Which excitation classes a density-matrix bound needs: singlet ZnS, (6e, 7o)

The bond length is set to 2.05 Å. H is the Coulomb Hamiltonian of 6 electrons in the 7 natural orbitals of a ¹A₁ CASSCF/def2-SVP solution, with 20 inner orbitals (11 a₁, 1 a₂, 4 b₁, 4 b₂) kept full. This finite model is defined by its integrals in double precision, and its lower bounds say nothing about the continuum.

Orbitals (C2v labels; main atomic weights; outer means beyond the valence shells):
1 (b₁), 2 (b₂): S 3pπ
3 (a₁): σ; S 3p 48%, Zn 4s 31%
4 (a₁): σ*; Zn 4s 44%, S 3p 41%, non-valence 10%
5 (b₁), 6 (b₂): Zn 4pπ
7 (a₁): outer S dδ

The determinant Φ with occupations |2220000⟩ lies at −2174.9054 hartree. E is H's lowest singlet eigenvalue, in millihartree (mEh) from there, and −E will be called the correlation energy. If operators are sorted by whether each index is filled or empty in Φ, which classes tighten the lower bound?

Energy bounds are rounded outwards (lower ones down, upper ones up). The gaps and percentages that follow come from the printed numbers.

⟨H⟩ is linear in the one- and two-electron density matrices (the moments), so its minimum under conditions that every state obeys is a lower bound, here certified in interval arithmetic. The minimizing moments are called the optimum. With annihilators a, occupations n = a†a and their total N, ⟨B†B⟩ ≥ 0 for any linear combination B of monomials aa (D), a†a† (Q) or a†a (G). For aaa (T1) or a†aa (T2), the three-electron terms cancel in ⟨B†B + BB†⟩ ≥ 0. The moments are spin-invariant, and obey the sum rules ⟨X(N − 6)⟩ = ⟨XS_z⟩ = 0 for X = 1 or a†a.

Full CI (142 ¹A₁ functions) gives a state Ψ with the leading weights |2220000⟩ 0.937, |2202000⟩ 0.020, |1211100⟩ 0.0098, |2111010⟩ 0.0098, |1120110⟩ 0.0043, |0220200⟩ 0.0029 and occupations 1.972, 1.972, 1.927, 0.066, 0.027, 0.027, 0.009. Ψ proves E ≤ −73.466 and is numerically exact, so a lower bound's gap to that is its own slack. DQG gives E ≥ −87.37 in 0.2 s, a gap of 13.904 mEh, or 19% of the correlation energy.

Write o for an annihilator on the filled orbitals 1, 2 and 3, and v for one on the empty 4, 5, 6 and 7. The column Φ has ⟨B†B⟩, or ⟨B†B + BB†⟩, in Φ for a monomial B on distinct spin orbitals. Moments are uncertified. Barring one class of monomials from the B of DQG gives:
class | monomials | Φ | E ≥ without it | factor on the gap
oo (D) | C(6,2) = 15 | 1 | −93.05 | ×1.41
ov (D) | 6×8 = 48 | 0 | −90.27 | ×1.21
vv (D) | C(8,2) = 28 | 0 | −93.6 | ×1.45
o†o† (Q) | C(6,2) = 15 | 0 | −89.69 | ×1.17
o†v† (Q) | 6×8 = 48 | 0 | −87.43 | ×1.00
v†v† (Q) | C(8,2) = 28 | 1 | −89.68 | ×1.17
o†o (G) | 6×6 = 36 | 0 | −93.8 | ×1.46
o†v (G) | 6×8 = 48 | 0 | −320 | ×17.7
v†o (G) | 8×6 = 48 | 1 | −314 | ×17.3
v†v (G) | 8×8 = 64 | 0 | −97.6 | ×1.74

Without vv, the optimum violates D, for example on orbitals 3 [σ], 4 [σ*] and 6 [Zn 4pπ]. Take B₁ = a₃↓a₃↑, B₂ = a₄↓a₄↑ and B₃ = a₆↓a₆↑.
rounded mean of | Ψ | optimum
B₁†B₁ = n₃↑n₃↓ | 0.952 | 0.955
B₂†B₂ = n₄↑n₄↓ | 0.023 | 0.032
B₃†B₃ = n₆↑n₆↓ | 0.005 | 0.003
B₁†B₂ = a†₃↑a†₃↓a₄↓a₄↑ | −0.139 | −0.157
B₁†B₃ = a†₃↑a†₃↓a₆↓a₆↑ | −0.042 | −0.072
B₂†B₃ = a†₄↑a†₄↓a₆↓a₆↑ | 0.008 | −0.012
For B = B₁ + 3B₂ + 4B₃, the last column gives ⟨B†B⟩ = 0.955 + 9×0.032 + 16×0.003 − 6×0.157 − 8×0.072 − 24×0.012 = −0.515, against 0.261 in Ψ.

Without o†o†, the optimum violates Q, for example on orbitals 2 [S 3pπ], 3 [σ] and 4 [σ*]. Take B₁ = a†₄↑a†₄↓, B₂ = a†₃↑a†₃↓ and B₃ = a†₂↑a†₂↓.
rounded mean of | Ψ | optimum
B₁†B₁ = (1−n₄↑)(1−n₄↓) = 1 − n₄↑ − n₄↓ + n₄↑n₄↓ | 0.957 | 0.953
B₂†B₂ = (1−n₃↑)(1−n₃↓) = 1 − n₃↑ − n₃↓ + n₃↑n₃↓ | 0.025 | 0.031
B₃†B₃ = (1−n₂↑)(1−n₂↓) = 1 − n₂↑ − n₂↓ + n₂↑n₂↓ | 0.006 | 0.008
B₁†B₂ = a₄↓a₄↑a†₃↑a†₃↓ = a†₃↑a†₃↓a₄↓a₄↑ | −0.139 | −0.165
B₁†B₃ = a₄↓a₄↑a†₂↑a†₂↓ = a†₂↑a†₂↓a₄↓a₄↑ | −0.030 | −0.056
B₂†B₃ = a₃↓a₃↑a†₂↑a†₂↓ = a†₂↑a†₂↓a₃↓a₃↑ | 0.007 | −0.004
For B = B₁ + 4B₂ + 4B₃, the last column gives ⟨B†B⟩ = 0.953 + 16×0.031 + 16×0.008 − 8×0.165 − 8×0.056 − 32×0.004 = −0.319, against 0.325 in Ψ.

Without o†v, the optimum violates G, for example on orbitals 1, 2 [S 3pπ], 3 [σ], 4 [σ*] and 5, 6 [Zn 4pπ]. Take B₁ = a†₄↓a₃↓, B₂ = a†₁↑a₅↑ and B₃ = a†₂↓a₆↓.
rounded mean of | Ψ | optimum
B₁†B₁ = n₃↓(1−n₄↓) = n₃↓ − n₃↓n₄↓ | 0.961 | 0.899
B₂†B₂ = (1−n₁↑)n₅↑ = n₅↑ − n₁↑n₅↑ | 0.011 | 0.092
B₃†B₃ = (1−n₂↓)n₆↓ = n₆↓ − n₂↓n₆↓ | 0.011 | 0.092
B₁†B₂ = a†₃↓a₄↓a†₁↑a₅↑ = −a†₁↑a†₃↓a₅↑a₄↓ | −0.057 | −0.283
B₁†B₃ = a†₃↓a₄↓a†₂↓a₆↓ = −a†₂↓a†₃↓a₆↓a₄↓ | 0.040 | 0.284
B₂†B₃ = a†₅↑a₁↑a†₂↓a₆↓ = −a†₂↓a†₅↑a₆↓a₁↑ | −0.008 | 0.001
For B = B₁ + 2B₂ − 2B₃, the last column gives ⟨B†B⟩ = 0.899 + 4×0.092 + 4×0.092 − 4×0.283 − 4×0.284 − 8×0.001 = −0.641, against 0.725 in Ψ.

Now add one three-index class to DQG. An eigenvalue is the least value of a condition's mean square over B with coefficients of norm 1, here at the DQG optimum (– if above −10⁻⁵).
class | monomials | Φ | eigenvalue | E ≥ | gap closed
ooo (T1) | C(6,3) = 20 | 1 | – | −87.37 | 0%
oov (T1) | C(6,2)×8 = 120 | 0 | −0.0053 | −84.03 | 24%
ovv (T1) | 6×C(8,2) = 168 | 0 | −0.0061 | −84.07 | 24%
vvv (T1) | C(8,3) = 56 | 1 | – | −87.37 | 0%
o†oo (T2) | 6×C(6,2) = 90 | 0 | – | −87.37 | 0%
o†ov (T2) | 6×6×8 = 288 | 0 | −0.0086 | −85.90 | 11%
o†vv (T2) | 6×C(8,2) = 168 | 1 | – | −87.37 | 0%
v†oo (T2) | 8×C(6,2) = 120 | 1 | – | −87.37 | 0%
v†ov (T2) | 8×6×8 = 384 | 0 | −0.0062 | −82.22 | 37%
v†vv (T2) | 8×C(8,2) = 224 | 0 | −0.0021 | −87.10 | 1.9%

Within v†ov, the DQG optimum violates T2, for example on orbitals 2 [S 3pπ], 5 [Zn 4pπ] and 7 [outer S dδ]. Take B₁ = a†₅↓a₇↑a₂↓ and B₂ = a†₅↑a₇↑a₂↑ (braces are anticommutators).
rounded mean of | Ψ | DQG
{B₁†, B₁} = n₂↓(1−n₅↓)n₇↑ + (1−n₂↓)n₅↓(1−n₇↑) = n₅↓ − n₂↓n₅↓ + n₂↓n₇↑ − n₅↓n₇↑ | 0.0036 | 0.0009
{B₂†, B₂} = n₂↑(1−n₅↑)n₇↑ + (1−n₂↑)n₅↑(1−n₇↑) | 0.0032 | 0.0001
{B₁†, B₂} = −[n₇↑ + (1−n₇↑)]a†₂↓a†₅↑a₅↓a₂↑ = −a†₂↓a†₅↑a₅↓a₂↑ | −0.0005 | −0.0036
In the last column the cross term's size exceeds the Cauchy–Schwarz limit √(0.0009×0.0001) = 0.0003. For B = B₁ + B₂, ⟨B†B + BB†⟩ = 0.0009 + 0.0001 − 2×0.0036 = −0.0062, against 0.0058 in Ψ. Alone, this 2×2 block gives E ≥ −87.22, closing 1.1% of the gap.

Two classes in the same B also bring their cross terms. The best six of the 21 pairs within T1 or T2:
pair | their separate shares | E ≥ | gap closed
o†vv with v†ov | 0% and 37% | −77.59 | 70%
o†oo with v†ov | 0% and 37% | −79.86 | 54%
o†ov with v†vv | 11% and 1.9% | −80.04 | 53%
oov with vvv | 24% and 0% | −80.53 | 49%
o†ov with v†ov | 11% and 37% | −81.25 | 44%
v†ov with v†vv | 37% and 1.9% | −81.88 | 39%

Across o†vv and v†ov, the DQG optimum violates T2, for example on orbitals 2 [S 3pπ], 3 [σ], 6 [Zn 4pπ] and 7 [outer S dδ]. Take B₁ = a†₃↓a₇↑a₆↑ and B₂ = a†₆↓a₆↑a₂↑.
rounded mean of | Ψ | DQG
{B₁†, B₁} = (1−n₃↓)n₆↑n₇↑ + n₃↓(1−n₆↑)(1−n₇↑) = n₃↓ − n₃↓n₆↑ − n₃↓n₇↑ + n₆↑n₇↑ | 0.9530 | 0.9528
{B₂†, B₂} = n₂↑n₆↑(1−n₆↓) + (1−n₂↑)(1−n₆↑)n₆↓ | 0.0018 | 0.0000
{B₁†, B₂} = −[n₆↑ + (1−n₆↑)]a†₆↓a†₇↑a₃↓a₂↑ = −a†₆↓a†₇↑a₃↓a₂↑ | −0.0227 | −0.0366
In the last column B₂ has a mean square of about zero, which by Cauchy–Schwarz leaves no room for such a cross term. For B = B₁ + 16B₂, ⟨B†B + BB†⟩ = 0.9528 + 256×0.0000 − 32×0.0366 = −0.2184, against 0.6874 in Ψ. Alone, this 2×2 block gives E ≥ −87.32, closing 0.4% of the gap.

Across o†oo and v†ov, the DQG optimum violates T2, for example on orbitals 1, 2 [S 3pπ] and 6 [Zn 4pπ]. Take B₁ = a†₁↓a₂↑a₁↑ and B₂ = a†₆↓a₆↑a₂↑.
rounded mean of | Ψ | DQG
{B₁†, B₁} = n₁↑(1−n₁↓)n₂↑ + (1−n₁↑)n₁↓(1−n₂↑) = n₁↓ − n₁↑n₁↓ + n₁↑n₂↑ − n₁↓n₂↑ | 0.0076 | 0.0023
{B₂†, B₂} = n₂↑n₆↑(1−n₆↓) + (1−n₂↑)(1−n₆↑)n₆↓ | 0.0018 | 0.0000
{B₁†, B₂} = −[n₂↑ + (1−n₂↑)]a†₁↑a†₆↓a₆↑a₁↓ = −a†₁↑a†₆↓a₆↑a₁↓ | −0.0005 | −0.0036
In the last column B₂ has a mean square of about zero, which by Cauchy–Schwarz leaves no room for such a cross term. For B = B₁ + B₂, ⟨B†B + BB†⟩ = 0.0023 + 0.0000 − 2×0.0036 = −0.0049, against 0.0084 in Ψ. Alone, this 2×2 block gives E ≥ −87.28, closing 0.6% of the gap.

From the best pair, classes are added according to the eigenvalue that they expose at the last optimum.
added | eigenvalue | spin-adapted operators | E ≥ | gap over −E | DQG gap closed | seconds
o†vv, v†ov | −0.0087 | 210 | −77.59 | 5.6% | 70% | 0.4
o†oo | −0.0029 | 246 | −76.12 | 3.6% | 81% | 0.4
o†ov | −0.0013 | 354 | −75.59 | 2.9% | 85% | 0.6
v†vv | −0.0011 | 442 | −74.822 | 1.8% | 90% | 0.9
v†oo | −0.00017 | 490 | −73.767 | 0.41% | 98% | 1
ooo, oov, ovv, vvv | not calculated | 637 | −73.767 | 0.41% | 98% | 1.5

With 33% of the operators, o†vv and v†ov bring 72% of what all of T1 and T2 bring.